A donor with 19 nuclei, in a field

An electron spin 1/2 has H = 70 Sᶻ + Σ A S·I (model values, MHz) with 1 × ³¹P (I = 1/2, A = 10), 6 × ²⁹Si (I = 1/2, A = 4) and 12 × ²⁹Si (I = 1/2, A = 3). Bound the lowest energy E at M = Sᶻ + Σ Iᶻ = −6, 0 and 5.

Bounds are rounded outwards (lower ones down, upper ones up), and the pieces' minima and the coefficients in Hψ/ψ are rounded down. Gains and percentages come from the printed bounds.

A star of bonds has no sign problem, so by Perron–Frobenius each group's total spin K is maximal in the lowest state, K = (1/2, 3, 6). Give each a piece A S·K + βSᶻ − μm, with m = Sᶻ + Kᶻ. These sum to H − μM if Σβ = 70 + 2μ, and then E ≥ μM + the sum of their minima. Their lower Breit–Rabi levels are −A/4 − μm − ½√(A²(K+½)² + 2Aβm + β²), or AK/2 ± β/2 − μm in the stretched states m = ±(K+½). With μ = 0, β = (32, 21, 17) gives E ≥ −19.264 − 17.256 − 18.288 = −54.808 at every M.

Barta's bound is E ≥ min Hψ/ψ for any ψ > 0, with the off-diagonal elements made negative. View a group as 2K qubits with n up, and take ψ = Π zⁿ. To the diagonal energy, flip-flops add −Σ|A|z(2K − n)/2 with the electron up, and −Σ|A|n/(2z) with it down.

M = −6. The basis state Sᶻ = −1/2, Kᶻ = (1/2, 0, −6) gives E ≤ −(70 + 10×1/2 − 3×6)/2 = −28.5. With μ = −2.3 the minima are:
  A = 10, β = 12.4, at m = 0: −2.5 − ½√(10² + 12.4²) ≥ −10.465
  A = 4, β = 22, at m = −3/2: −1 − 3.45 − ½√(14² − 264 + 22²) ≥ −14.649
  A = 3, β = 31, at m = −9/2: −0.75 − 10.35 − ½√(19.5² − 837 + 31²) ≥ −22.328
So E ≥ −10.465 − 14.649 − 22.328 + 13.8 = −33.642. With z = (3.4, 2, 1), Hψ/ψ is at least:
  electron up, Σn = 3: −41.5 + 22n₁ + 6n₂ + 3n₃, least at (0, 0, 3): −32.5
  electron down, Σn = 4: −17.5 − 6.471n₁ − 3n₂ − 3n₃, least at (1, 3, 0): −32.971
So E ≥ −32.971 by Barta. Diagonalizing 16 states certifies [−31.0354, −31.0353], with ⟨Kᶻ⟩ ≈ (0.38, −1.11, −4.83).

M = 0. The basis state Sᶻ = −1/2, Kᶻ = (1/2, 3, −3) gives E ≤ −(70 + 10×1/2 + 4×3 − 3×3)/2 = −39. With μ = −1.4 the minima are:
  A = 10, β = 15.2, at m = 0: −2.5 − ½√(10² + 15.2²) ≥ −11.598
  A = 4, β = 18, at m = 1/2: −1 + 0.7 − ½√(14² + 72 + 18²) ≥ −12.466
  A = 3, β = 34, at m = −3/2: −0.75 − 2.1 − ½√(19.5² − 306 + 34²) ≥ −20.388
So E ≥ −11.598 − 12.466 − 20.388 = −44.452. With z = (3.5, 3.5, 3.5), Hψ/ψ is at least:
  electron up, Σn = 9: −105 + 22.5n₁ + 9n₂ + 6.75n₃, least at (0, 0, 9): −44.25
  electron down, Σn = 10: −17.5 − 6.429n₁ − 2.572n₂ − 1.929n₃, least at (1, 6, 3): −45.148
So E ≥ −45.148 by Barta. Diagonalizing 28 states certifies [−41.6966, −41.6965], with ⟨Kᶻ⟩ ≈ (0.43, 1.33, −1.30).

M = 5. The basis state Sᶻ = −1/2, Kᶻ = (1/2, 3, 2) gives E ≤ −(70 + 10×1/2 + 4×3 + 3×2)/2 = −46.5. With μ = −1.14 the minima are:
  A = 10, β = 21, at m = 0: −2.5 − ½√(10² + 21²) ≥ −14.130
  A = 4, β = 14.72, at m = 5/2: −1 + 2.85 − ½√(14² + 294.4 + 14.72²) ≥ −11.446
  A = 3, β = 32, at m = 3/2: −0.75 + 1.71 − ½√(19.5² + 288 + 32²) ≥ −19.609
So E ≥ −14.130 − 11.446 − 19.609 − 5.7 = −50.885. With z = (5.033, 8.05, 11.07), Hψ/ψ is at least:
  electron up, Σn = 14: −303.525 + 30.165n₁ + 18.1n₂ + 18.105n₃, least at (0, 6, 8): −50.085
  electron down, Σn = 15: −17.5 − 5.994n₁ − 2.249n₂ − 1.636n₃, least at (1, 6, 8): −50.076
So E ≥ −50.085 by Barta. Diagonalizing 20 states certifies [−48.5133, −48.5132], with ⟨Kᶻ⟩ ≈ (0.47, 2.39, 2.62).

Each bound's distance from the upper end of E's enclosure, relative to that end's gain below the basis state. The last two bounds optimize a log ψ that is quadratic in the n's:
M | gain | pieces | Barta | quadratic, lower | quadratic, upper
−6 | 2.5353 | 103% | 76% | −31.134 (3.9%) | −31.0333 (0.079%)
0 | 2.6965 | 102% | 128% | −41.86 (6.1%) | −41.6940 (0.093%)
5 | 2.0132 | 118% | 78% | −48.66 (7.3%) | −48.5116 (0.079%)